Temple and Lehmann bounds for a potential that changes its power in the g wave

In the continuum in three dimensions, H = −∇² + V(r) (ħ = 1, mass ½), with V(r) = 4r√(1 + r²). Bound the lowest level E with ℓ = 4, using N-term polynomials in r times r⁵ e^(−3.5r) or in r² times r⁵ e^(−r²) as reduced radial functions. Errors are relative to the kinetic energy.

Bounds are rounded outwards (lower ones down, upper ones up), and Temple's parameter ρ is rounded down. Errors and the gap come from the printed numbers; errors marked "under" are worst cases, rounded up.

Temple's bound, E ≥ ⟨H⟩ − σ²/(ρ − ⟨H⟩) with σ² = ⟨H²⟩ − ⟨H⟩², follows from (H − E)(H − ρ) ≥ 0. It needs a ρ above ⟨H⟩ and no higher than the rest of this sector's spectrum. Interval arithmetic shows V ≥ 4r². That harmonic potential, a constant plus b²r² with b = 2, adds b(4n + 11) to that constant for n nodes. It therefore has its second level at 2·15 ≈ 30.000, so take ρ = 30. For reference, node counting gives 23.8219164 < E < 23.8219166, with a kinetic energy near 11.1. The tables give the N-term Ritz upper bound, that state's variance and Temple bound, and Lehmann's lower bound. Brackets give errors from the middle of the node count's interval.

For u = r⁵ e^(−3.5r), Hu/u = 35/r − 12.25 + 4r√(1 + r²). ⟨1/r⟩ = 0.7 and ⟨r√(1 + r²)⟩ ≈ 3.143282, so ⟨H⟩ ≈ 24.82313. The square is 1225/r² − 857.5/r + 150.0625 + r²(16 + 16r²) + 280√(1 + r²) − 98r√(1 + r²), so ⟨H²⟩ ≈ 666.94444 − 600.25000 + 150.06250 + 203.19534 + 526.35084 − 308.04160 ≈ 638.262 and σ² ≈ 22.074. Temple subtracts 22.074/5.1769 ≈ 4.264.
With u normalized and ru added, the matrices of 1, H and H² are S ≈ [[1, 1.57143], [1.57143, 2.69388]], H ≈ [[24.8231, 38.6314], [38.6314, 68.0057]] and G ≈ [[638.262, 972.204], [972.204, 1774.85]]. From the unrounded entries, Ritz's equation is λ² − 59.9724λ + 871.884 ≈ 0. Lehmann's bound, the best Temple bound in the span, is the root below ρ of det(G − ρH − λ(H − ρS)), here λ² − 72.1285λ + 1082.76 ≈ 0.
N | Ritz | its σ² | its Temple bound | Lehmann
1 | 24.9 (9.7%) | 22.1 | 20.5 (30%) | 20.5 (30%)
2 | 24.77 (8.5%) | 19.1 | 21.1 (25%) | 21.3 (23%)
3 | 23.96 (1.2%) | 4.50 | 23.21 (5.5%) | 23.42 (3.6%)
4 | 23.93 (0.97%) | 4.39 | 23.20 (5.6%) | 23.45 (3.4%)
6 | 23.8291 (0.065%) | 0.522 | 23.744 (0.70%) | 23.777 (0.40%)
8 | 23.8240 (0.019%) | 0.156 | 23.798 (0.22%) | 23.807 (0.13%)
At N = 8 (0.7 s), the Ritz state's innermost 1% of probability carries 9% of σ², and its outermost 1% carries 78%.

For u = r⁵ e^(−r²), Hu/u = 22 − 4r² + 4r√(1 + r²). ⟨r²⟩ = 11/4 = 2.75 and ⟨r√(1 + r²)⟩ ≈ 3.2056149755, so ⟨H⟩ ≈ 23.822459902. The square is 484 − 176r² + 16r⁴ + r²(16 + 16r²) + 176r√(1 + r²) − 32r³√(1 + r²), so ⟨H²⟩ ≈ 484.0000000 − 484.0000000 + 143.0000000 + 187.0000000 + 564.1882357 − 326.6736467 ≈ 567.5145890 and σ² ≈ 0.0049932. Temple subtracts 0.0049932/6.1775 ≈ 0.0008083.
Adding r²u gives S ≈ [[1, 2.75], [2.75, 8.9375]], H ≈ [[23.8225, 65.5842], [65.5842, 224.324]] and G ≈ [[567.515, 1564.69], [1564.69, 5707.2]]. From the unrounded entries, Ritz's equation is λ² − 55.6538538λ + 758.298289 ≈ 0. Lehmann's is λ² − 55.6583148λ + 758.402968 ≈ 0.
N | Ritz | its σ² | its Temple bound | Lehmann
1 | 23.82246 (0.0049%) | 0.00499 | 23.82165 (0.0024%) | 23.82165 (0.0024%)
2 | 23.821984 (0.00061%) | 0.00123 | 23.82178 (0.0012%) | 23.82178 (0.0012%)
3 | 23.821931 (0.00013%) | 0.000390 | 23.821867 (0.00045%) | 23.821867 (0.00045%)
4 | 23.8219206 (0.000037%) | 0.000147 | 23.821896 (0.00018%) | 23.821896 (0.00018%)
6 | 23.82191704 (under 6×10⁻⁶%) | 0.0000295 | 23.8219122 (0.000039%) | 23.8219122 (0.000039%)
At N = 6 (0.6 s), the Ritz state's innermost 1% of probability carries 54% of σ², and its outermost 1% carries 14%. The node count's ρ = 31.83 would take Lehmann's bound to 23.8219134 (0.000028%).

With ρ = 30, the tables give at best 23.8219122 ≤ E ≤ 23.82191704, a gap of 0.000044%.